Raising a lower bound one three-body moment at a time: one C–C π bond and one C–C σ bond of para-xylylene with its C4–C5–C6–H13 dihedral at 0°

para-xylylene (C₈H₈, SMILES C=C1C=CC(=C)C=C1, with its heavy atoms numbered from the left), with its C4–C5–C6–H13 dihedral at 0°. Bond lengths in Å: C5–C6 1.35; C5–C7 1.45. We keep 4 electrons in 4 localized RHF/6-31G orbitals, and freeze the other 52. Filled in the mean field: 1 = σ(C5–C7), 2 = π(C5–C6). Empty: 3 = π*(C5–C6), 4 = σ*(C5–C7).

Let a_p and b_p remove an up and a down electron from orbital p, and E_pq = a_p†a_q + b_p†b_q. Then H = Σ h_pq E_pq + ½ Σ (pq|rs) (E_pq E_rs − δ_qr E_ps) is defined by these rounded integrals, with h_pq = h_qp and (pq|rs) = (qp|rs) = (rs|pq). Any others are set to zero. That can drop small repulsion integrals. With that and the rounding, this H is only a model of the active space. Energies are in millihartree.
h11 = −2224, h22 = −1523, h33 = −1264, h44 = −1138, h14 = −126, h23 = −201
(11|11) = 719, (11|22) = 366, (11|33) = 404, (11|44) = 663, (22|22) = 427, (22|33) = 443, (22|44) = 368, (33|33) = 484, (33|44) = 412, (44|44) = 662
(12|12) = 19, (13|13) = 21, (14|14) = 155, (23|23) = 128, (24|24) = 12, (34|34) = 22
(11|14) = 3, (11|23) = 109, (22|14) = 68, (22|23) = 2, (33|14) = 85, (33|23) = 17, (44|14) = 5, (44|23) = 109
(12|13) = 19, (12|24) = 12, (12|34) = 18, (13|24) = 15, (13|34) = 20, (14|23) = 40, (24|34) = 15

E₀ is the lowest energy of this finite-basis H for N↑ = 2 up and N↓ = 2 down electrons. Write u_p = a_p†a_p and d_p = b_p†b_p for the occupations. ⟨H⟩ is linear in the moments, the expectation values of normal-ordered products, which make up the reduced density matrices (RDMs). As H is real, we can take the state to be real, so that a product and its adjoint have the same moment. We also average every state over exchanging up and down, so that ⟨d1⟩ = ⟨u1⟩ and so on. Minimizing ⟨H⟩ over all values of the moments that meet a chosen set of necessary conditions is a semidefinite program, and gives a lower bound (the variational 2-RDM method, or bootstrap).

The N-representability conditions that we impose are:
- Sum rules: ⟨(N↑ − 2)X⟩ = ⟨(N↓ − 2)X⟩ = 0, where X is 1, a_p†a_q or b_p†b_q.
- Products of occupations have the moments of some probability distribution over determinants. Any other moment has the box bounds ±0.5.
- The square O†O has ⟨O†O⟩ ≥ 0 for every real combination O of the operators in a chosen basis, so that their moment matrix ⟨A†B⟩ is positive semidefinite. It has a block for each way of changing N↑ and N↓, up to exchanging them: a†a (with b†b and 1), a†b, aa, ba, a†a†, a†b†, a and a†. Complete blocks give the P (pair), Q (hole pair) and G (particle–hole) conditions.

This H is small enough to diagonalize, so we do that first. To make a trial state, we take the main kets of the exact lowest state, and optimize and round their amplitudes. This trial state, which we don't normalize, gives an upper bound. In its kets, pq creates the singlet pair a_p†b_q† + a_q†b_p†, and pp creates a_p†b_p†.
ψ = 200|11 22⟩ − 34|11 33⟩ − 14|22 44⟩ + 3|12 34⟩ + 3|33 44⟩ − |14 23⟩
Its energy is U ≈ −4957.474, and its correlation energy, counted from its first ket, is 35. The orbitals hold 1.99, 1.94, 0.06 and 0.01 electrons. By the gap we mean U minus the lower bound, and by a gain or loss a rise or fall of the lower bound.

Let T be a product that moves one or two electrons, and let Π project on a pattern of occupations of some spin orbitals that T leaves alone, its spectators. The Cauchy–Schwarz inequality gives |⟨ΠT⟩| ≤ √(⟨ΠT†T⟩⟨ΠTT†⟩), which is the condition from a 2×2 moment matrix. For T = a1†a2, say, T†T = u2(1 − u1) and TT† = u1(1 − u2). So the right side has the probabilities of the determinants that ΠT acts on and leads to, and our distribution gives both. With one spectator for a T that moves two electrons, or two for a T that moves one, the left sides for all the patterns share a single new three-body moment z: the average of T times the spectators' occupations. Each confines z to an interval, and if the intervals don't meet, the minimizer is ruled out.

We start with an empty basis. We also impose all these inequalities whose left sides have only one- and two-body moments: those with no spectator, and with one for a T that moves one electron, leaving out any whose ΠT vanishes on every determinant. The bound is then −5008.4.

At each step we add one three-body moment with its inequalities. A candidate's conflict is the highest lower end of its intervals minus the lowest upper end, which is never positive in a true state. We work it out for every new moment whose patterns can all occur. Where it is positive, we shortlist the moments with the largest conflicts, the best by a cheap score that uses ψ, and a few at random. We try each candidate by solving again, and keep the best. Those that we show or work through are picked afterwards: the winner, and a random sample of the others. Choices are made before rounding, and ties or very near ties are broken arbitrarily. Gains, losses and computed bounds follow from the rounded gaps, so a very small gain or loss shows as zero. Moments, matrix entries, weights and other diagnostics are each rounded from unrounded values, so they can disagree in the last digits, or show as zero when small. Numbers are computed in floating point unless they are called proved. Proved bounds are rounded outwards, and the windows between them come from the printed numbers, as do percentages. By the minimizer we mean the optimal moments, taken near their analytic centre if they aren't unique.

Step 1. The gap is 50.9. We try 16 candidates, and show 8.
The off-diagonal moments that lower the minimizer's energy most, relative to ψ, are ⟨a1†b1†b4a4⟩ = −0.17 (−0.07 in ψ; coefficient 310 in ⟨H⟩, counting every term with this moment), ⟨a1†b2†b3a4⟩ = −0.16 (−0.02 in ψ; coefficient 160 in ⟨H⟩), ⟨a1†a2†a4a3⟩ = 0.17 (0.00 in ψ; coefficient −100 in ⟨H⟩) and ⟨d2a1†a4⟩ = −0.05 (0.00 in ψ; coefficient 272 in ⟨H⟩).
The minimizer's likeliest determinants, leaving out mirror images, have these probabilities (and in ψ): u1u2d1d2 0.95 (0.97), u3u4d3d4 0.026 (0.0002), u1u3d1d3 0.016 (0.028), u1u2d3d4 0.0035 (0.0000), u2u4d2d4 0.0021 (0.0047).
(a) Take T = a1†b2†b4a3 and z = ⟨d1T⟩. The minimizer has ⟨T⟩ = −0.158 (−0.01 in ψ; coefficient 60 in ⟨H⟩).
For d1 = 1, |z| ≤ √(0 × 0.95) = 0.000.
For d1 = 0, |⟨T⟩ − z| ≤ √(0.026 × 0) = 0.000, so −0.158 ≤ z ≤ −0.158.
The conflict is 0.158, and adding z gains 8.5.
(b) Take T = a2†b2†b4a4 and z = ⟨u1T⟩. The minimizer has ⟨T⟩ = −0.158 (0.00 in ψ; coefficient 24 in ⟨H⟩).
For u1 = 1, |z| ≤ √(0 × 0.95) = 0.000.
For u1 = 0, |⟨T⟩ − z| ≤ √(0.026 × 0) = 0.000, so −0.158 ≤ z ≤ −0.158.
The conflict is 0.158, and adding z gains 3.7.
Other candidates:
T | spectators | conflict | gain
a1†a4 | d1, d3 | 0.013 | 0.7
a1†b1†b3a3 | u2 | 0.16 | 6.2
a1†b1†b4a4 | u2 | 0.10 | 15.4
a1†b1†b4a4 | u3 | 0.10 | 15.4
a2†b2†b4a4 | u3 | 0.16 | 3.7
a1†b3†b4a2 | u4 | 0.0057 | 0.4
We keep T = a1†b1†b4a4 with spectator u2.

Step 2. The gap is 35.5. We try 17 candidates, and show 8.
(a) Take T = a1†b2†b3a4 and z = ⟨d1T⟩. The minimizer has ⟨T⟩ = −0.117 (−0.02 in ψ; coefficient 160 in ⟨H⟩).
For d1 = 1, |z| ≤ √(0.00329 × 0.93) = 0.055.
For d1 = 0, |⟨T⟩ − z| ≤ √(0.011 × 0.00018) = 0.001, so −0.118 ≤ z ≤ −0.116.
The conflict is 0.061, and adding z gains 5.7.
(b) Take T = a1†b2†b4a3 and z = ⟨d3T⟩. The minimizer has ⟨T⟩ = −0.102 (−0.01 in ψ; coefficient 60 in ⟨H⟩).
For d3 = 1, |z| ≤ √(0.011 × 0) = 0.000.
For d3 = 0, |⟨T⟩ − z| ≤ √(0 × 0.93) = 0.000, so −0.102 ≤ z ≤ −0.102.
The conflict is 0.102, and adding z gains 5.0.
Other candidates:
T | spectators | conflict | gain
a2†a3 | u1, d1 | 0.025 | 0.6
a1†a2†a4a3 | d2 | 0.10 | 6.5
a1†b2†b3a4 | u2 | 0.10 | 7.3
a1†b2†b4a3 | u2 | 0.10 | 5.0
a1†b2†b4a3 | u4 | 0.10 | 5.0
a1†b3†b2a4 | d1 | 0.013 | 1.7
We keep T = a1†b2†b3a4 with spectator u2.

Step 3. The gap is 28.17. We try 18 candidates, and show 6.
Off the diagonal, the energy is lowered most by ⟨a1†b1†b4a4⟩ = −0.13 (−0.07 in ψ; coefficient 310 in ⟨H⟩), ⟨d2a1†a4⟩ = −0.06 (0.00 in ψ; coefficient 272 in ⟨H⟩), ⟨a2†b2†b3a3⟩ = −0.21 (−0.17 in ψ; coefficient 256 in ⟨H⟩) and ⟨u2a1†a4⟩ = −0.05 (0.00 in ψ; coefficient 224 in ⟨H⟩).
(a) Take T = a1†a4 and z = ⟨d1d3T⟩. The minimizer has ⟨T⟩ = −0.065 (0.00 in ψ; coefficient −504 in ⟨H⟩), ⟨d1T⟩ = −0.054 (0.00 in ψ; coefficient 12 in ⟨H⟩) and ⟨d3T⟩ = −0.023 (0.000 in ψ; coefficient 340 in ⟨H⟩).
For d1 = 1 and d3 = 1, |z| ≤ √(0.0059 × 0.041) = 0.016.
For d1 = 1 and d3 = 0, |⟨d1T⟩ − z| ≤ √(0 × 0.93) = 0.000, so −0.054 ≤ z ≤ −0.054.
For d1 = 0 and d3 = 1, |⟨d3T⟩ − z| ≤ √(0.0071 × 0) = 0.000, so −0.023 ≤ z ≤ −0.023.
For d1 = 0 and d3 = 0, |⟨T⟩ − ⟨d1T⟩ − ⟨d3T⟩ + z| ≤ √(0.013 × 0.0059) = 0.009, so −0.021 ≤ z ≤ −0.003.
The conflict is 0.038, and adding z gains 0.84.
(b) Take T = a2†a3 and z = ⟨d2d3T⟩. The minimizer has ⟨T⟩ = −0.004 (0.000 in ψ; coefficient −804 in ⟨H⟩), ⟨d2T⟩ = 0.013 (0.000 in ψ; coefficient 8 in ⟨H⟩) and ⟨d3T⟩ = 0.009 (0.000 in ψ; coefficient 68 in ⟨H⟩).
For d2 = 1 and d3 = 1, |z| ≤ √(0 × 0) = 0.000.
For d2 = 1 and d3 = 0, |⟨d2T⟩ − z| ≤ √(0.00595 × 0.94) = 0.075, so −0.062 ≤ z ≤ 0.088.
For d2 = 0 and d3 = 1, |⟨d3T⟩ − z| ≤ √(0.048 × 0.0059) = 0.017, so −0.008 ≤ z ≤ 0.026.
For d2 = 0 and d3 = 0, |⟨T⟩ − ⟨d2T⟩ − ⟨d3T⟩ + z| ≤ √(0 × 0) = 0.000, so 0.026 ≤ z ≤ 0.026.
The conflict is 0.026, and adding z gains 7.82.
Other candidates:
T | spectators | conflict | gain
a1†a4 | d3, d4 | 0.060 | 1.11
a1†a2†a4a3 | d2 | 0.081 | 3.20
a1†a2†a4a3 | d4 | 0.081 | 4.58
a1†b4†b1a4 | u3 | 0.0059 | 0.95
We keep T = a2†a3 with spectators d2 and d3.

Step 4. The gap is 20.35. We try 18 candidates, and show 7.
The minimizer's likeliest determinants, leaving out mirror images, have these probabilities (and in ψ): u1u2d1d2 0.94 (0.97), u1u3d1d3 0.039 (0.028), u2u4d2d4 0.0085 (0.0047), u3u4d3d4 0.0049 (0.0002), u1u3d2d4 0.0036 (0.0004).
(a) Take T = a1†a2†a4a3 and z = ⟨d1T⟩. The minimizer has ⟨T⟩ = 0.069 (0.00 in ψ; coefficient −100 in ⟨H⟩).
For d1 = 1, |z| ≤ √(0 × 0.94) = 0.000.
For d1 = 0, |⟨T⟩ − z| ≤ √(0.0051 × 0) = 0.000, so 0.069 ≤ z ≤ 0.069.
The conflict is 0.069, and adding z gains 3.87.
(b) Take T = a1†b2†b4a3 and z = ⟨u2T⟩. The minimizer has ⟨T⟩ = −0.068 (−0.01 in ψ; coefficient 60 in ⟨H⟩).
For u2 = 1, |z| ≤ √(0 × 0.94) = 0.000.
For u2 = 0, |⟨T⟩ − z| ≤ √(0.0049 × 0) = 0.000, so −0.068 ≤ z ≤ −0.068.
The conflict is 0.068, and adding z gains 2.91.
Other candidates:
T | spectators | conflict | gain
a1†a4 | d2, d4 | 0.055 | 0.41
a1†a4 | d3, d4 | 0.047 | 0.87
a1†b1†b3a3 | u4 | 0.068 | 2.29
a1†b2†b4a3 | u4 | 0.068 | 2.91
a2†b2†b4a4 | u3 | 0.068 | 1.45
We keep T = a1†a2†a4a3 with spectator d1.

Step 5. The gap is 16.48. We try 15 candidates, and show 6.
Off the diagonal, the energy is lowered most by ⟨d2a1†a4⟩ = −0.06 (0.00 in ψ; coefficient 272 in ⟨H⟩), ⟨u2a1†a4⟩ = −0.05 (0.00 in ψ; coefficient 224 in ⟨H⟩), ⟨a1†b1†b4a4⟩ = −0.101 (−0.070 in ψ; coefficient 310 in ⟨H⟩) and ⟨a2†b2†b3a3⟩ = −0.200 (−0.165 in ψ; coefficient 256 in ⟨H⟩).
(a) Take T = a1†a4 and z = ⟨d1d4T⟩. The minimizer has ⟨T⟩ = −0.0596 (0.00 in ψ; coefficient −504 in ⟨H⟩), ⟨d1T⟩ = −0.0524 (0.00 in ψ; coefficient 12 in ⟨H⟩) and ⟨d4T⟩ = 0.0072 (0.000 in ψ; coefficient 20 in ⟨H⟩).
For d1 = 1 and d4 = 1, |z| ≤ √(0 × 0) = 0.0000.
For d1 = 1 and d4 = 0, |⟨d1T⟩ − z| ≤ √(0.004552 × 0.980) = 0.0668, so −0.1192 ≤ z ≤ 0.0144.
For d1 = 0 and d4 = 1, |⟨d4T⟩ − z| ≤ √(0.0114 × 0.00455) = 0.0072, so 0.0000 ≤ z ≤ 0.0144.
For d1 = 0 and d4 = 0, |⟨T⟩ − ⟨d1T⟩ − ⟨d4T⟩ + z| ≤ √(0 × 0) = 0.0000, so 0.0144 ≤ z ≤ 0.0144.
The conflict is 0.0144, and adding z gains 3.09.
(b) Take T = a1†a4 and z = ⟨d3d4T⟩. The minimizer has ⟨T⟩ = −0.060 (0.00 in ψ; coefficient −504 in ⟨H⟩), ⟨d3T⟩ = −0.015 (0.000 in ψ; coefficient 340 in ⟨H⟩) and ⟨d4T⟩ = 0.007 (0.000 in ψ; coefficient 20 in ⟨H⟩).
For d3 = 1 and d4 = 1, |z| ≤ √(0.0025 × 0.0014) = 0.002.
For d3 = 1 and d4 = 0, |⟨d3T⟩ − z| ≤ √(0.0032 × 0.039) = 0.011, so −0.026 ≤ z ≤ −0.004.
For d3 = 0 and d4 = 1, |⟨d4T⟩ − z| ≤ √(0.0089 × 0.0032) = 0.005, so 0.002 ≤ z ≤ 0.012.
For d3 = 0 and d4 = 0, |⟨T⟩ − ⟨d3T⟩ − ⟨d4T⟩ + z| ≤ √(0.00132 × 0.94) = 0.035, so 0.017 ≤ z ≤ 0.087.
The conflict is 0.021, and adding z gains 0.46.
Other candidates:
T | spectators | conflict | gain
a1†b1†b3a3 | u2 | 0.048 | 1.54
a1†b2†b1a2 | u4 | 0.0032 | 0.11
a1†b2†b4a3 | u4 | 0.048 | 1.93
a2†b2†b4a4 | u1 | 0.048 | 1.00
We keep T = a1†a4 with spectators d1 and d4.

Step 6. The gap is 13.39. We try 15 candidates, and show 7.
(a) Take T = a1†b1†b3a3 and z = ⟨u2T⟩. The minimizer has ⟨T⟩ = −0.045 (0.00 in ψ; coefficient 42 in ⟨H⟩).
For u2 = 1, |z| ≤ √(0 × 0.95) = 0.000.
For u2 = 0, |⟨T⟩ − z| ≤ √(0.0021 × 0) = 0.000, so −0.045 ≤ z ≤ −0.045.
The conflict is 0.045, and adding z gains 1.39.
(b) Take T = a1†b2†b4a3 and z = ⟨u2T⟩. The minimizer has ⟨T⟩ = −0.045 (−0.015 in ψ; coefficient 60 in ⟨H⟩).
For u2 = 1, |z| ≤ √(0 × 0.95) = 0.000.
For u2 = 0, |⟨T⟩ − z| ≤ √(0.0021 × 0) = 0.000, so −0.045 ≤ z ≤ −0.045.
The conflict is 0.045, and adding z gains 1.67.
Other candidates:
T | spectators | conflict | gain
a1†a4 | d1, d2 | 0.016 | 0.24
a1†a4 | d3, d4 | 0.016 | 0.24
a1†b2†b4a3 | u4 | 0.045 | 1.67
a2†b2†b4a4 | u1 | 0.045 | 0.93
a2†b4†b2a4 | u3 | 0.00087 | 0.02
We keep T = a1†b2†b4a3 with spectator u2.

Step 7. The gap is 11.72. We try 14 candidates, and show 11.
Off the diagonal, the energy is lowered most by ⟨d2a1†a4⟩ = −0.04 (0.00 in ψ; coefficient 272 in ⟨H⟩), ⟨u2a1†a4⟩ = −0.04 (0.00 in ψ; coefficient 224 in ⟨H⟩), ⟨a2†b2†b3a3⟩ = −0.195 (−0.165 in ψ; coefficient 256 in ⟨H⟩) and ⟨a1†b1†b4a4⟩ = −0.094 (−0.070 in ψ; coefficient 310 in ⟨H⟩).
The minimizer's likeliest determinants, leaving out mirror images, have these probabilities (and in ψ): u1u2d1d2 0.95 (0.97), u1u3d1d3 0.038 (0.028), u2u4d2d4 0.0069 (0.0047), u1u3d2d4 0.0011 (0.0004), u2u4d3d4 0.0010 (0.0000), u3u4d3d4 0.0007 (0.0002), u1u3d3d4 0.0005 (0.0000).
(a) Take T = a1†b3†b2a4 and z = ⟨d1T⟩. The minimizer has ⟨T⟩ = −0.0180 (0.001 in ψ; coefficient 160 in ⟨H⟩).
For d1 = 1, |z| ≤ √(0.00039 × 0.039) = 0.0039.
For d1 = 0, |⟨T⟩ − z| ≤ √(0.0079 × 0.00093) = 0.0027, so −0.0207 ≤ z ≤ −0.0153.
The conflict is 0.0114, and adding z gains 1.43.
(b) Take T = a3†b3†b4a4 and z = ⟨u2T⟩. The minimizer has ⟨T⟩ = −0.0162 (0.000 in ψ; coefficient 44 in ⟨H⟩).
For u2 = 1, |z| ≤ √(0.0069 × 0) = 0.0000.
For u2 = 0, |⟨T⟩ − z| ≤ √(0 × 0.038) = 0.0000, so −0.0162 ≤ z ≤ −0.0162.
The conflict is 0.0162, and adding z gains 0.67.
Other candidates:
T | spectators | conflict | gain
a1†a4 | d1, d2 | 0.018 | 0.20
a1†a4 | d1, d3 | 0.018 | 0.20
a1†a4 | d2, d4 | 0.018 | 0.20
a1†a4 | d3, d4 | 0.018 | 0.20
a1†b1†b3a3 | u2 | 0.026 | 0.48
a1†b1†b3a3 | u4 | 0.026 | 0.48
a2†b2†b4a4 | u1 | 0.026 | 0.40
a2†b2†b4a4 | u3 | 0.026 | 0.40
a1†b3†b2a4 | d4 | 0.011 | 1.43
We keep T = a1†b3†b2a4 with spectator d1.

Step 8. The gap is 10.29. We try 17 candidates, and show 9.
Take T = a2†b2†b4a4 and z = ⟨u1T⟩. The minimizer has ⟨T⟩ = −0.027 (0.000 in ψ; coefficient 24 in ⟨H⟩).
For u1 = 1, |z| ≤ √(0 × 0.95) = 0.000.
For u1 = 0, |⟨T⟩ − z| ≤ √(0.00077 × 0) = 0.000, so −0.027 ≤ z ≤ −0.027.
The conflict is 0.027, and adding z gains 0.46.
Other candidates:
T | spectators | conflict | gain
a1†a4 | u2, d4 | 0.010 | 0.11
a1†a4 | u3, d4 | 0.010 | 0.11
a1†a4 | d1, d2 | 0.0075 | 0.16
a1†a4 | d1, d3 | 0.0075 | 0.16
a1†b1†b3a3 | u4 | 0.027 | 0.53
a2†b2†b4a4 | u3 | 0.027 | 0.46
a1†b3†b1a3 | u2 | 0.00044 | 0.01
a3†b3†b4a4 | u1 | 0.015 | 0.61
We keep T = a3†b3†b4a4 with spectator u1.

Step 9. The gap is 9.68. We try 16 candidates, and show 10.
(a) Take T = a1†a4 and z = ⟨u2d4T⟩. The minimizer has ⟨T⟩ = −0.0531 (0.00 in ψ; coefficient −504 in ⟨H⟩), ⟨u2T⟩ = −0.0422 (0.00 in ψ; coefficient 224 in ⟨H⟩) and ⟨d4T⟩ = −0.0045 (0.000 in ψ; coefficient 20 in ⟨H⟩).
For u2 = 1 and d4 = 1, |z| ≤ √(0.0065 × 0.00139) = 0.0030.
For u2 = 1 and d4 = 0, |⟨u2T⟩ − z| ≤ √(0.001005 × 0.950) = 0.0309, so −0.0731 ≤ z ≤ −0.0113.
For u2 = 0 and d4 = 1, |⟨d4T⟩ − z| ≤ √(0.0018 × 0.00101) = 0.0013, so −0.0058 ≤ z ≤ −0.0032.
For u2 = 0 and d4 = 0, |⟨T⟩ − ⟨u2T⟩ − ⟨d4T⟩ + z| ≤ √(0.00139 × 0.0363) = 0.0071, so −0.0007 ≤ z ≤ 0.0135.
The conflict is 0.0106, and adding z gains 0.12.
(b) Take T = a2†a3 and z = ⟨u1d4T⟩. The minimizer has ⟨T⟩ = −0.0102 (0.000 in ψ; coefficient −804 in ⟨H⟩), ⟨u1T⟩ = −0.0053 (0.000 in ψ; coefficient 360 in ⟨H⟩) and ⟨d4T⟩ = 0.0000 (0.000000 in ψ; coefficient 436 in ⟨H⟩).
For u1 = 1 and d4 = 1, |z| ≤ √(0.00101 × 0.0014) = 0.0012.
For u1 = 1 and d4 = 0, |⟨u1T⟩ − z| ≤ √(0.03628 × 0.9500) = 0.1857, so −0.1910 ≤ z ≤ 0.1804.
For u1 = 0 and d4 = 1, |⟨d4T⟩ − z| ≤ √(0.00182 × 0.0065) = 0.0034, so −0.0034 ≤ z ≤ 0.0034.
For u1 = 0 and d4 = 0, |⟨T⟩ − ⟨u1T⟩ − ⟨d4T⟩ + z| ≤ √(0.0014 × 0.00100) = 0.0012, so 0.0037 ≤ z ≤ 0.0061.
The conflict is 0.0025, and adding z gains 0.01.
Other candidates:
T | spectators | conflict | gain
a1†a4 | u3, d1 | 0.011 | 0.12
a1†a4 | d3, d4 | 0.0062 | 0.18
a1†b1†b2a2 | u3 | 0.013 | 0.48
a1†b1†b2a2 | u4 | 0.013 | 0.48
a1†b1†b3a3 | u4 | 0.024 | 0.45
a2†b2†b4a4 | u1 | 0.023 | 0.38
a2†b2†b4a4 | u3 | 0.023 | 0.38
a2†b4†b2a4 | u1 | 0.00044 | 0.01
We keep T = a1†b1†b2a2 with spectator u3.

Step 10. The gap is 9.20. We try 14 candidates, and show 10.
The minimizer's likeliest determinants, leaving out mirror images, have these probabilities (and in ψ): u1u2d1d2 0.95 (0.97), u1u3d1d3 0.036 (0.028), u2u4d2d4 0.0049 (0.0047), u1u2d3d4 0.0014 (0.0000), u2u4d3d4 0.0013 (0.0000), u1u3d2d4 0.0008 (0.0004), u3u4d3d4 0.0007 (0.0002).
(a) Take T = a1†a4 and z = ⟨u3d1T⟩. The minimizer has ⟨T⟩ = −0.0508 (0.00 in ψ; coefficient −504 in ⟨H⟩), ⟨d1T⟩ = −0.0465 (0.00 in ψ; coefficient 12 in ⟨H⟩) and ⟨u3T⟩ = −0.0111 (0.000 in ψ; coefficient 260 in ⟨H⟩).
For u3 = 1 and d1 = 1, |z| ≤ √(0.00139 × 0.0358) = 0.0071.
For u3 = 1 and d1 = 0, |⟨u3T⟩ − z| ≤ √(0.0020 × 0.00081) = 0.0013, so −0.0124 ≤ z ≤ −0.0098.
For u3 = 0 and d1 = 1, |⟨d1T⟩ − z| ≤ √(0.000806 × 0.951) = 0.0277, so −0.0742 ≤ z ≤ −0.0188.
For u3 = 0 and d1 = 0, |⟨T⟩ − ⟨d1T⟩ − ⟨u3T⟩ + z| ≤ √(0.0062 × 0.00138) = 0.0029, so −0.0097 ≤ z ≤ −0.0039.
The conflict is 0.0117, and adding z gains 0.13.
(b) Take T = a1†b1†b3a3 and z = ⟨u2T⟩. The minimizer has ⟨T⟩ = −0.026 (0.000 in ψ; coefficient 42 in ⟨H⟩).
For u2 = 1, |z| ≤ √(0.000037 × 0.95) = 0.006.
For u2 = 0, |⟨T⟩ − z| ≤ √(0.00066 × 0.000019) = 0.000, so −0.026 ≤ z ≤ −0.026.
The conflict is 0.020, and adding z gains 0.35.
Other candidates:
T | spectators | conflict | gain
a1†a4 | u2, d1 | 0.012 | 0.13
a1†a4 | u2, d4 | 0.012 | 0.13
a1†a4 | u3, d4 | 0.012 | 0.13
a2†a3 | d1, d2 | 0.0042 | 0.18
a2†a3 | d2, d4 | 0.0042 | 0.18
a1†b1†b3a3 | u4 | 0.020 | 0.35
a1†b2†b1a3 | d3 | 0.00023 | 0.01
a1†b2†b3a4 | d1 | 0.017 | 0.10
We keep T = a1†b1†b3a3 with spectator u2.

Step 11. The gap is 8.85. We try 13 candidates, and show 11.
(a) Take T = a1†a4 and z = ⟨u2d3T⟩. The minimizer has ⟨T⟩ = −0.0448 (0.00 in ψ; coefficient −504 in ⟨H⟩), ⟨u2T⟩ = −0.0338 (0.000 in ψ; coefficient 224 in ⟨H⟩) and ⟨d3T⟩ = −0.0094 (0.000 in ψ; coefficient 340 in ⟨H⟩).
For u2 = 1 and d3 = 1, |z| ≤ √(0.0021 × 0.00152) = 0.0018.
For u2 = 1 and d3 = 0, |⟨u2T⟩ − z| ≤ √(0.004458 × 0.951) = 0.0651, so −0.0989 ≤ z ≤ 0.0313.
For u2 = 0 and d3 = 1, |⟨d3T⟩ − z| ≤ √(0.000194 × 0.036) = 0.0026, so −0.0120 ≤ z ≤ −0.0068.
For u2 = 0 and d3 = 0, |⟨T⟩ − ⟨u2T⟩ − ⟨d3T⟩ + z| ≤ √(0.0032 × 0.00051) = 0.0013, so 0.0003 ≤ z ≤ 0.0029.
The conflict is 0.0071, and adding z gains 0.43.
(b) Take T = a1†b2†b3a4 and z = ⟨d1T⟩. The minimizer has ⟨T⟩ = −0.045 (−0.020 in ψ; coefficient 160 in ⟨H⟩).
For d1 = 1, |z| ≤ √(0.00043 × 0.95) = 0.020.
For d1 = 0, |⟨T⟩ − z| ≤ √(0.0019 × 0.00027) = 0.001, so −0.046 ≤ z ≤ −0.044.
The conflict is 0.024, and adding z gains 0.18.
Other candidates:
T | spectators | conflict | gain
a1†a4 | u2, d1 | 0.018 | 0.14
a1†a4 | u2, d4 | 0.018 | 0.14
a1†a4 | u3, d3 | 0.0071 | 0.43
a1†a4 | u3, d4 | 0.018 | 0.14
a1†a4 | d2, d4 | 0.0038 | 0.20
a2†a3 | d1, d2 | 0.0065 | 0.26
a2†a3 | d1, d3 | 0.0065 | 0.26
a2†a3 | d2, d4 | 0.0065 | 0.26
a1†b2†b3a4 | d4 | 0.025 | 0.18
We keep T = a1†a4 with spectators u2 and d3.

Step 12. The gap is 8.42. We try 15 candidates, and show 7.
(a) Take T = a1†a4 and z = ⟨u2d1T⟩. The minimizer has ⟨T⟩ = −0.0498 (0.00 in ψ; coefficient −504 in ⟨H⟩), ⟨d1T⟩ = −0.0457 (0.00 in ψ; coefficient 12 in ⟨H⟩) and ⟨u2T⟩ = −0.0430 (0.00 in ψ; coefficient 224 in ⟨H⟩).
For u2 = 1 and d1 = 1, |z| ≤ √(0.000524 × 0.953) = 0.0223.
For u2 = 1 and d1 = 0, |⟨u2T⟩ − z| ≤ √(0.0063 × 0.00086) = 0.0023, so −0.0453 ≤ z ≤ −0.0407.
For u2 = 0 and d1 = 1, |⟨d1T⟩ − z| ≤ √(0.00159 × 0.0341) = 0.0074, so −0.0531 ≤ z ≤ −0.0383.
For u2 = 0 and d1 = 0, |⟨T⟩ − ⟨d1T⟩ − ⟨u2T⟩ + z| ≤ √(0.0015 × 0.00126) = 0.0014, so −0.0403 ≤ z ≤ −0.0375.
The conflict is 0.0184, and adding z gains 0.07.
(b) Take T = a1†a4 and z = ⟨u2d4T⟩. The minimizer has ⟨T⟩ = −0.0498 (0.00 in ψ; coefficient −504 in ⟨H⟩), ⟨u2T⟩ = −0.0430 (0.00 in ψ; coefficient 224 in ⟨H⟩) and ⟨d4T⟩ = −0.0041 (0.000 in ψ; coefficient 20 in ⟨H⟩).
For u2 = 1 and d4 = 1, |z| ≤ √(0.0063 × 0.00086) = 0.0023.
For u2 = 1 and d4 = 0, |⟨u2T⟩ − z| ≤ √(0.000524 × 0.953) = 0.0223, so −0.0653 ≤ z ≤ −0.0207.
For u2 = 0 and d4 = 1, |⟨d4T⟩ − z| ≤ √(0.0015 × 0.00126) = 0.0014, so −0.0055 ≤ z ≤ −0.0027.
For u2 = 0 and d4 = 0, |⟨T⟩ − ⟨u2T⟩ − ⟨d4T⟩ + z| ≤ √(0.00159 × 0.0341) = 0.0074, so −0.0047 ≤ z ≤ 0.0101.
The conflict is 0.0184, and adding z gains 0.07.
Other candidates:
T | spectators | conflict | gain
a1†a4 | d1, d2 | 0.012 | 0.05
a1†a4 | d1, d3 | 0.012 | 0.05
a2†a3 | d1, d2 | 0.0036 | 0.17
a1†b2†b3a4 | d1 | 0.0088 | 0.04
a1†b3†b4a2 | u4 | 0.0090 | 0.58
We keep T = a1†b3†b4a2 with spectator u4.

Step 13. The gap is 7.84. We try 14 candidates, and show 7.
The minimizer's likeliest determinants, leaving out mirror images, have these probabilities (and in ψ): u1u2d1d2 0.95 (0.97), u1u3d1d3 0.033 (0.028), u2u4d2d4 0.0041 (0.0047), u2u4d3d4 0.0017 (0.0000), u1u2d3d4 0.0008 (0.0000), u1u3d3d4 0.0008 (0.0000), u1u2d1d3 0.0006 (0.0000).
(a) Take T = a2†a3 and z = ⟨d1d3T⟩. The minimizer has ⟨T⟩ = −0.0095 (0.000 in ψ; coefficient −804 in ⟨H⟩), ⟨d1T⟩ = −0.0095 (0.000 in ψ; coefficient 436 in ⟨H⟩) and ⟨d3T⟩ = −0.0109 (0.000 in ψ; coefficient 68 in ⟨H⟩).
For d1 = 1 and d3 = 1, |z| ≤ √(0.0336 × 0.00088) = 0.0054.
For d1 = 1 and d3 = 0, |⟨d1T⟩ − z| ≤ √(0.001426 × 0.953) = 0.0369, so −0.0464 ≤ z ≤ 0.0274.
For d1 = 0 and d3 = 1, |⟨d3T⟩ − z| ≤ √(0.00084 × 0.0026) = 0.0015, so −0.0124 ≤ z ≤ −0.0094.
For d1 = 0 and d3 = 0, |⟨T⟩ − ⟨d1T⟩ − ⟨d3T⟩ + z| ≤ √(0.00202 × 0.0041) = 0.0029, so −0.0138 ≤ z ≤ −0.0080.
The conflict is 0.0040, and adding z gains 0.19.
(b) Take T = a1†b2†b3a4 and z = ⟨d1T⟩. The minimizer has ⟨T⟩ = −0.0447 (−0.020 in ψ; coefficient 160 in ⟨H⟩).
For d1 = 1, |z| ≤ √(0.001053 × 0.954) = 0.0317.
For d1 = 0, |⟨T⟩ − z| ≤ √(0.0018 × 0.00028) = 0.0007, so −0.0454 ≤ z ≤ −0.0440.
The conflict is 0.0123, and adding z gains 0.08.
Other candidates:
T | spectators | conflict | gain
a1†a4 | u2, d4 | 0.022 | 0.08
a1†a4 | d1, d2 | 0.011 | 0.05
a1†a4 | d1, d3 | 0.011 | 0.05
a1†a4 | d2, d4 | 0.011 | 0.05
a2†a3 | d2, d4 | 0.0040 | 0.19
We keep T = a2†a3 with spectators d1 and d3.

With 13 three-body moments, the bound is −4965.12 and the gap is 7.65. We stop here to keep the program small. This is what each of the earlier moments is now worth:
T | spectators | gain when added | loss if removed now
a1†b1†b4a4 | u2 | 15.4 | 3.80
a1†b2†b3a4 | u2 | 7.3 | 5.13
a2†a3 | d2, d3 | 7.82 | 4.22
a1†a2†a4a3 | d1 | 3.87 | 2.79
a1†a4 | d1, d4 | 3.09 | 2.48
a1†b2†b4a3 | u2 | 1.67 | 0.68
a1†b3†b2a4 | d1 | 1.43 | 1.45
a3†b3†b4a4 | u1 | 0.61 | 0.45
a1†b1†b2a2 | u3 | 0.48 | 0.36
a1†b1†b3a3 | u2 | 0.35 | 0.46
a1†a4 | u2, d3 | 0.43 | 0.33
a1†b3†b4a2 | u4 | 0.58 | 0.60
Adding all the 227 other such moments whose patterns can all occur would leave a gap of 6.63.
For comparison, complete P, Q and G conditions with our distribution over determinants but none of these inequalities would leave a gap of 1.605. Adding the T1 and T2 conditions as well, ⟨O†O + OO†⟩ ≥ 0 for every cubic O, would leave 0.314.

The sum-of-squares certificate for the conditions that we chose, rounded to rational numbers and verified in exact arithmetic, proves E₀ ≥ −4965.13.

With the trial state, we have proved −4965.13 ≤ E₀ ≤ −4957.47, a window of 7.66, or 22% of ψ's correlation energy. Our earlier diagonalization gave E₀ ≈ −4957.79, so the lower bound is off by 7.34 and the upper by 0.32.